Conditions for an energy difference from 2-RDM bounds: two C–C π bonds and one C–C σ bond of phenylacetylene with its C2–C3 bond stretched to 3.30 Å

Phenylacetylene (C₈H₆, SMILES C#Cc1ccccc1, with its heavy atoms numbered from the left), with its C2–C3 bond stretched from 1.42 to 3.30 Å. It lies in the yz plane. Bond lengths in Å: C1–C2 1.20. We keep 6 electrons in 6 localized RHF/6-31G orbitals, and freeze the other 48. Filled in the mean field: 1 = σ(C2–C3), 2 = πy(C1–C2), 3 = πx(C1–C2). Empty: 4 = σ*(C2–C3), 5 = πy*(C1–C2), 6 = πx*(C1–C2).

H = Σ h_pq E_pq + ½ Σ (pq|rs)(E_pq E_rs − δ_qr E_ps), where E_pq = a_p†a_q + b_p†b_q, and a and b annihilate up and down electrons. Our bounds are for this finite model, defined by these rounded integrals, with h_pq = h_qp, (pq|rs) = (qp|rs) = (rs|pq) and all others zero. All energies are in millihartree.
h11 = −2098, h22 = −2275, h33 = −2275, h44 = −1308, h55 = −2006, h66 = −2006, h14 = −464, h25 = 159, h36 = 160
(11|11) = 469, (11|22) = 327, (11|33) = 327, (11|44) = 349, (11|55) = 369, (11|66) = 370, (22|22) = 472, (22|33) = 433, (22|44) = 205, (22|55) = 481, (22|66) = 445, (33|33) = 472, (33|44) = 205, (33|55) = 445, (33|66) = 481, (44|44) = 508, (44|55) = 224, (44|66) = 225, (55|55) = 516, (55|66) = 475, (66|66) = 516
(12|12) = 22, (13|13) = 22, (14|14) = 128, (15|15) = 39, (16|16) = 40, (23|23) = 19, (24|24) = 6, (25|25) = 138, (26|26) = 14, (34|34) = 6, (35|35) = 14, (36|36) = 138, (45|45) = 11, (46|46) = 11, (56|56) = 20
(11|14) = 96, (11|25) = −104, (11|36) = −104, (22|14) = 97, (22|25) = 8, (22|36) = 7, (33|14) = 97, (33|25) = 7, (33|36) = 9, (44|14) = −84, (44|25) = −50, (44|36) = −50, (55|14) = 117, (55|25) = −11, (55|36) = −9, (66|14) = 117, (66|25) = −9, (66|36) = −11
(12|15) = −28, (12|24) = 11, (12|45) = −15, (13|16) = −28, (13|34) = 10, (13|46) = −15, (14|25) = −42, (14|36) = −42, (15|24) = −13, (15|45) = 21, (16|34) = −13, (16|46) = 21, (23|26) = 1, (23|35) = 1, (23|56) = 18, (24|45) = −7, (25|36) = 110, (26|35) = 14, (26|56) = −1, (34|46) = −7, (35|56) = −1

Let Δ be the energy of the lowest triplet with 6 electrons less that of the lowest singlet with 6, which is a spin gap within these orbitals. The difference of two lower bounds only estimates Δ. A rigorous window takes each lower bound against the other state's upper bound, so its width is the sum of the two gaps. Which conditions narrow it? The variational 2-RDM (two-electron reduced density matrix) lower bound, or bootstrap, is a semidefinite program. Its unknowns are the one- and two-body moments (expectation values), and it minimizes ⟨H⟩ under conditions that the true state meets. The moments that it finds, the minimizer, need not be those of any state. They can be taken real, and averaged over spin rotations and the changes of orbitals' signs that leave H unchanged. For an open shell, averaging over rotations makes the program smaller but the bound weaker. We start with the sum rules ⟨N⟩ = 6, ⟨E_pq N⟩ = 6⟨E_pq⟩ and ⟨S²⟩ = 0 for the singlet, or ⟨N⟩ = 6, ⟨E_pq N⟩ = 6⟨E_pq⟩ and ⟨S²⟩ = 2 for the triplet, and with ⟨O†O⟩ ≥ 0 for every O that removes two electrons (the P condition), adds two (Q) or moves one (G). At each step we try further conditions, going on to larger ones, up to a limit, if none gains much. We shortlist them by their results, and from that list keep for both states the cheapest that narrows the window at least three quarters as much as the best. Where a cost differs between the states we give the larger.

For orbital 1, say, α1 = a1†a1, β1 = b1†b1, α1′ = 1 − α1, n1 = E11, m1 = 2 − n1, q1 = n1 − 1, S1 is its spin, and s1 projects on single occupation. Numbers are computed in floating point unless they are called proved. Proved bounds are rounded outwards. Unproved energies and gains can be off by 1 in their last digit, as we round them so that they add up. Working uses the printed numbers, an expectation value given without working uses the unrounded moments, and a 0 may be a small number rounded.

The upper bounds come from trial states. Their main configurations are given as the number of electrons in each orbital, with their weights rounded down.
With 6 electrons, the lowest singlet eigenvector is at −7774.203, with 222000 84.0%, 022200 4.7%, 122100 2.8%, 211011 1.9%, 202020 1.6%, 220002 1.6%.
With 6 electrons, the lowest triplet eigenvector is at −7670.661, with 122100 87.1%, 121101 2.0%, 111111 2.0%, 112110 1.9%, 102120 1.9%, 120102 1.9%.
They put Δ at 103.542.

Step 1. P, Q and G leave gaps of 11.785 and 43.631. So the difference of the two lower bounds has an error of −31.846, and the window on Δ has width 55.416.

We look at the singlet. We show a few of the moments, rounded, in units of 10⁻⁴. We mostly pick ones that differ a lot from the trial state's, or that a test below depends on.
moment | meaning | trial state | minimizer
m1 | holes in σ(C2–C3) | 1584 | 1708
m1m2 | holes in σ(C2–C3) times holes in πy(C1–C2) | 225 | 654
m1m3 | holes in σ(C2–C3) times holes in πx(C1–C2) | 227 | 639
m1n4 | holes in σ(C2–C3) times electrons in σ*(C2–C3) | 2602 | 2991
m2n4 | holes in πy(C1–C2) times electrons in σ*(C2–C3) | 225 | 626
E41 | an electron from σ(C2–C3) to σ*(C2–C3) | −1801 | −1760
E52E63 | electrons from πy(C1–C2) to πy*(C1–C2) and from πx(C1–C2) to πx*(C1–C2) | −2704 | −3261
Against the trial state, the minimizer changes the terms of H that move no electrons by +17.19. Among the others, it saves most on moving two electrons from πy(C1–C2) and πx(C1–C2) to πy*(C1–C2) and πx*(C1–C2) (−11.74), then an electron from σ(C2–C3) to σ*(C2–C3) (−5.29), then a pair from πy(C1–C2) to πy*(C1–C2) (−3.69).
With K = n4 + n5 + n6 electrons excited, ⟨K(K − 1)⟩/⟨K⟩ would be 1 for double excitations alone. It is 1.11 in the trial state and 1.63 in the minimizer, whose excitations come in larger bunches.

To find the numbered tests, we scan thousands of simple inequalities at the minimizer, and pick a few that it breaks, favouring short ones with a large estimated gain. For contrast, we sometimes add one that it meets.

(1) X = α4 + β4 − α1′ takes integer values, so X(X − 1) ≥ 0.
⟨½X(X − 1)⟩ = ⟨α1′ − α1′α4 − α1′β4 + α4β4⟩ = 854 − 843 − 652 + 618 = −23, which is impossible. The trial state gives 11.7.

We look at the triplet. The unit is now 10⁻³.
moment | meaning | trial state | minimizer
q1 | excess electrons in σ(C2–C3) | 17 | 682
s1 | σ(C2–C3) singly occupied | 975 | 219
m3n6 | holes in πx(C1–C2) times electrons in πx*(C1–C2) | 144 | 335
S2·S6 | spin correlation of πy(C1–C2) and πx*(C1–C2) | 5 | 49
E41² | a pair from σ(C2–C3) to σ*(C2–C3) | −17 | −313
Against the trial state, the minimizer changes the terms of H that move no electrons by +27.07. Among the others, it saves most on moving a pair from σ(C2–C3) to σ*(C2–C3) (−37.87), then an electron from σ(C2–C3) to σ*(C2–C3) (−19.03), then a pair from πx(C1–C2) to πx*(C1–C2) (−12.94).

(2) The spin of πy(C1–C2) can couple to πx*(C1–C2) only while that holds one electron, and S2·S6 is −¾ in a singlet and ¼ in a triplet. So S2·S6 ≤ ¼ s6.
⟨¼ s6 − S2·S6⟩ = ¼(113) − 49 = −20.75, which is impossible. The trial state gives 8.7. Mixing in 20.75/29.45 ≈ 70% of the trial state would repair it, so alone it can close at most that much of the gap.

(3) X = α3′ + β3′ − α6 takes integer values, so X(X − 1) ≥ 0.
⟨½X(X − 1)⟩ = ⟨α6 + α3′β3′ − α3′α6 − β3′α6⟩ = 111 + 43 − 79 − 89 = −14, which is impossible. The trial state gives 0.6.

Erdahl's T1 condition is ⟨O†O + OO†⟩ ≥ 0 for any sum O of products of three annihilators. The three-body terms cancel. T2 is like T1, but for products of a creator followed by two annihilators. T2′ extends T2 by letting each of its two squares add its own single annihilators, on any of the same orbitals, to O. Braces limit O to some orbitals. Three sets in braces give the orbitals for each of O's three factors. Doublet or quartet limits O to that spin. We can ask that a few orbitals have a positive reduced density matrix, with only the electron numbers and spins that the other orbitals can complete. Its higher moments are new unknowns, shared with any other condition on those orbitals.
A condition's cost is its number of Lagrange multipliers: one for an equation or inequality, and r(r + 1)/2 for each spin block with r rows, which makes 2034 for P, Q and G. Its gain is the rise in the bound when we add it and solve again.
To search for good orbitals for a type of condition, we estimate the gains of many choices for one state, solve with up to three of the most promising, and list the best for that state. Other candidates may just take the orbitals of a numbered test. In all we solve with 28 conditions, and list 13. From a long list like this one we also drop some at random, but never the best of all for that state.
condition | cost | singlet's gain | triplet's gain | error | width
(2) alone | 1 | 0.002 | 1.581 | −30.267 | 53.833
(3) alone | 1 | 0.010 | 1.223 | −30.633 | 54.183
quartet T1 on {1,2,3,4} | 10 | 0.000 | 0.000 | −31.846 | 55.416
density matrix of {1,4} | 15 | 0.576 | 2.470 | −29.952 | 52.370
density matrix of {2,6} | 15 | 0.002 | 1.585 | −30.263 | 53.829
density matrix of {3,6} | 15 | 0.025 | 1.278 | −30.593 | 54.113
(1) for every choice of orbitals | 30 | 0.167 | 2.446 | −29.567 | 52.803
T1 on {1,4,6} | 37 | 0.958 | 2.718 | −30.086 | 51.740
T1 on {1,3,6} | 37 | 0.135 | 5.397 | −26.584 | 49.884
quartet T2 on {1,2,3} | 45 | 0.000 | 0.000 | −31.846 | 55.416
T1 on {1,3,4,6} | 220 | 3.351 | 12.216 | −22.981 | 39.849
T2′ on {4}†{5,6}{2,3,6} | 246 | 0.152 | 6.725 | −25.273 | 48.539
density matrices of {2,4,5}, {2,5,6} and {3,5,6} | 315 | 0.955 | 10.717 | −22.084 | 43.744
We keep T1 on {1,3,4,6}, and the gaps become 8.434 and 31.415.

Step 2. The triplet has the larger gap.
moment | meaning | trial state | minimizer
s1 | σ(C2–C3) singly occupied | 975 | 229
s4 | σ*(C2–C3) singly occupied | 975 | 241
m2n5 | holes in πy(C1–C2) times electrons in πy*(C1–C2) | 144 | 322
S1·S5 | spin correlation of σ(C2–C3) and πy*(C1–C2) | 0 | 52
E41² | a pair from σ(C2–C3) to σ*(C2–C3) | −17 | −351

The negative eigenvalues of the whole T1 matrix, over spin orbitals, add up to −560 in those units, with most weight on products of the orbitals 245 (13%), 125 (12%), 256 (9%) and 135 (9%). Those of T2 add up to −2125, led by 5†15 (3%), 5†35 (3%), 2†24 (3%) and 5†45 (3%).

(4) The spin of σ(C2–C3) can couple to πy*(C1–C2) only while that holds one electron. So S1·S5 ≤ ¼ s5.
⟨¼ s5 − S1·S5⟩ = ¼(115) − 52 = −23.25, which is impossible. The trial state gives 13.8.

(5) This tests the spins and occupations of πy(C1–C2), σ*(C2–C3) and πy*(C1–C2) with the T1 operators u = a2b4a5, v = a2a4b5 and w = b2a4a5, writing (u,v) for ⟨u†v + vu†⟩.
(u,u) = ⟨α2β4α5 + α2′β4′α5′⟩ = ⟨α2′ − α2′β4 − α2′α5 + β4α5⟩ = 116 − 80 − 76 + 43 = 3
(v,v) = ⟨α2α4β5 + α2′α4′β5′⟩ = ⟨α2′ − α2′α4 − α2′β5 + α4β5⟩ = 116 − 44 − 85 + 43 = 30
(w,w) = ⟨β2α4α5 + β2′α4′α5′⟩ = ⟨β2′ − β2′α4 − β2′α5 + α4α5⟩ = 116 − 80 − 85 + 75 = 26
(u,v) = ⟨−a4†b5†b4a5⟩ = 31
(u,w) = ⟨−a2†b4†b2a4⟩ = 36
(v,w) = ⟨−a2†b5†b2a5⟩ = 8
For O = 2u − v − w, (O,O) = 4(3) + 30 + 26 − 4(31) − 4(36) + 2(8) = −184, which is impossible. The trial state gives 60.

(6) The spin of σ(C2–C3) can't pair fully with πx(C1–C2) and σ*(C2–C3) at once. They have spin j ≤ 1, and its product with a spin ½ is at least −(j + 1)/2. So S1·(S3 + S4) ≥ −s1.
⟨s1 + S1·S3 + S1·S4⟩ = 229 + 34 + 31 = 294, so it holds. The trial state gives 1199.

We solve with 12 conditions, and list 8.
condition | cost | singlet's gain | triplet's gain | error | width
T1 on {2}{4}{5} | 4 | 0.000 | 2.586 | −20.395 | 37.263
density matrix of {1,5} | 15 | 0.004 | 2.134 | −20.851 | 37.711
(4) for every choice of orbitals | 30 | 0.051 | 3.902 | −19.130 | 35.896
T1 on {2,4,5} | 37 | 0.000 | 2.588 | −20.393 | 37.261
quartet T2 on {1,2,3} | 45 | 0.000 | 0.000 | −22.981 | 39.849
(6) for every choice of orbitals | 60 | 0.005 | 0.000 | −22.986 | 39.844
quartet T1 | 210 | 0.183 | 0.000 | −23.164 | 39.666
T1 on {1,2,4,5} | 220 | 3.255 | 9.164 | −17.072 | 27.430
We keep T1 on {1,2,4,5}, and the gaps become 5.179 and 22.251.

Step 3. The triplet has the larger gap.
moment | meaning | trial state | minimizer
s1 | σ(C2–C3) singly occupied | 975 | 231
s4 | σ*(C2–C3) singly occupied | 975 | 241
S2·S6 | spin correlation of πy(C1–C2) and πx*(C1–C2) | 5 | 55
S3·S5 | spin correlation of πx(C1–C2) and πy*(C1–C2) | 5 | 55
E41² | a pair from σ(C2–C3) to σ*(C2–C3) | −17 | −347

(7) This tests the spins and occupations of πy(C1–C2), πx(C1–C2) and πx*(C1–C2) with the T1 operators u = a2a3b6 and v = b2a3a6.
(u,u) = ⟨α2α3β6 + α2′α3′β6′⟩ = ⟨β6 + α2′α3′ − α2′β6 − α3′β6⟩ = 116 + 64 − 77 − 73 = 30
(v,v) = ⟨β2α3α6 + β2′α3′α6′⟩ = ⟨α6 + β2′α3′ − β2′α6 − α3′α6⟩ = 116 + 45 − 77 − 57 = 27
(u,v) = ⟨−a2†b6†b2a6⟩ = 37
For O = u − v, (O,O) = 30 + 27 − 2(37) = −17, which is impossible. The trial state gives 17.4.

(8) The spin of πx(C1–C2) can couple to πy*(C1–C2) only while that holds one electron. So S3·S5 ≤ ¼ s5.
⟨¼ s5 − S3·S5⟩ = ¼(180) − 55 = −10, which is impossible. The trial state gives 8.4. So alone it can close at most 10/18.4 ≈ 54% of the gap.

We solve with 25 conditions, and list 10.
condition | cost | singlet's gain | triplet's gain | error | width
(8) alone | 1 | 0.000 | 0.725 | −16.347 | 26.705
(7) with any coefficients | 3 | 0.000 | 0.382 | −16.690 | 27.048
(8) for every choice of orbitals | 30 | 0.000 | 1.297 | −15.775 | 26.133
T1 on {2,3,6} | 37 | 0.000 | 0.432 | −16.640 | 26.998
T2′ on {2,6} | 81 | 0.000 | 0.745 | −16.327 | 26.685
density matrix of {2,3,6} | 105 | 0.007 | 1.283 | −15.796 | 26.140
density matrix of {1,2,3,6} | 860 | 0.462 | 15.673 | −1.861 | 11.295
T1 on {1,2,3,5,6} | 875 | 0.417 | 2.275 | −15.214 | 24.738
T2 on {2,3,5,6}†{2,3}{2,3,5,6} | 1386 | 0.285 | 2.353 | −15.004 | 24.792
all of T1 | 2695 | 1.858 | 3.607 | −15.323 | 21.965
We keep the density matrix of {1,2,3,6}, and the gaps become 4.717 and 6.578.

Step 4. The triplet has the larger gap. The unit is now 10⁻⁴.
moment | meaning | trial state | minimizer
q1 | excess electrons in σ(C2–C3) | 174 | 628
s1 | σ(C2–C3) singly occupied | 9754 | 9278
m3n5 | holes in πx(C1–C2) times electrons in πy*(C1–C2) | 349 | 595
E23E65 | electrons from πx(C1–C2) to πy(C1–C2) and from πy*(C1–C2) to πx*(C1–C2) | −1009 | −1203
E52E63 | electrons from πy(C1–C2) to πy*(C1–C2) and from πx(C1–C2) to πx*(C1–C2) | −2537 | −2923

(9) This tests the amplitude for moving two electrons from πx(C1–C2) and πy*(C1–C2) to πy(C1–C2) and πx*(C1–C2) with the T1 operators u = a2b3a6, v = b2a3a6 and w = a3b3a5.
(u,u) = ⟨α2β3α6 + α2′β3′α6′⟩ = ⟨α6 + α2′β3′ − α2′α6 − β3′α6⟩ = 573 + 156 − 104 − 354 = 271
(v,v) = ⟨β2α3α6 + β2′α3′α6′⟩ = ⟨α6 + β2′α3′ − β2′α6 − α3′α6⟩ = 573 + 156 − 152 − 428 = 149
(w,w) = ⟨α3β3α5 + α3′β3′α5′⟩ = ⟨α5 + α3′β3′ − α3′α5 − β3′α5⟩ = 581 + 253 − 105 − 192 = 537
(u,v) = ⟨−a2†b3†b2a3⟩ = −69
(u,w) = ⟨a2†a6†a5a3⟩ = −367
(v,w) = ⟨−a6†b2†b3a5⟩ = 235
For O = u − v + w, (O,O) = 271 + 149 + 537 − 2(−69) + 2(−367) − 2(235) = −109, which is impossible. The trial state gives 6.3.

We solve with 7 conditions, and list 4.
condition | cost | singlet's gain | triplet's gain | error | width
quartet T1 | 210 | 0.091 | 0.000 | −1.952 | 11.204
density matrix of {2,3,5,6} | 860 | 1.718 | 2.377 | −1.202 | 7.200
quartet T2 on {1,2,3,4,5} | 1275 | 0.375 | 0.000 | −2.236 | 10.920
density matrices of {1,2,4,5} and {2,3,5,6} | 1720 | 2.590 | 3.648 | −0.803 | 5.057
We keep the density matrices of {1,2,4,5} and {2,3,5,6}, and the gaps become 2.127 and 2.930.

For comparison, P, Q and G would leave 3.321 and 18.644 with all of T1 at a cost of 2695, or 0.908 and 20.075 with all of T2′ at a cost of 30201.

For the member of the multiplet with Sz = S, which S₊ annihilates, instead of the average over rotations, P, Q and G alone would cost 5772 and leave an energy gap of 5.363 for the triplet.

For the conditions that we kept, the Lagrange multipliers write H as a constant plus terms with nonnegative expectation values (a sum-of-squares certificate, too long to print). Rounding them and the trial states, checking in exact arithmetic and rounding the result outwards proves −7776.330 ≤ E(singlet) ≤ −7774.202 and −7673.592 ≤ E(triplet) ≤ −7670.661.
So 100.610 ≤ Δ ≤ 105.669.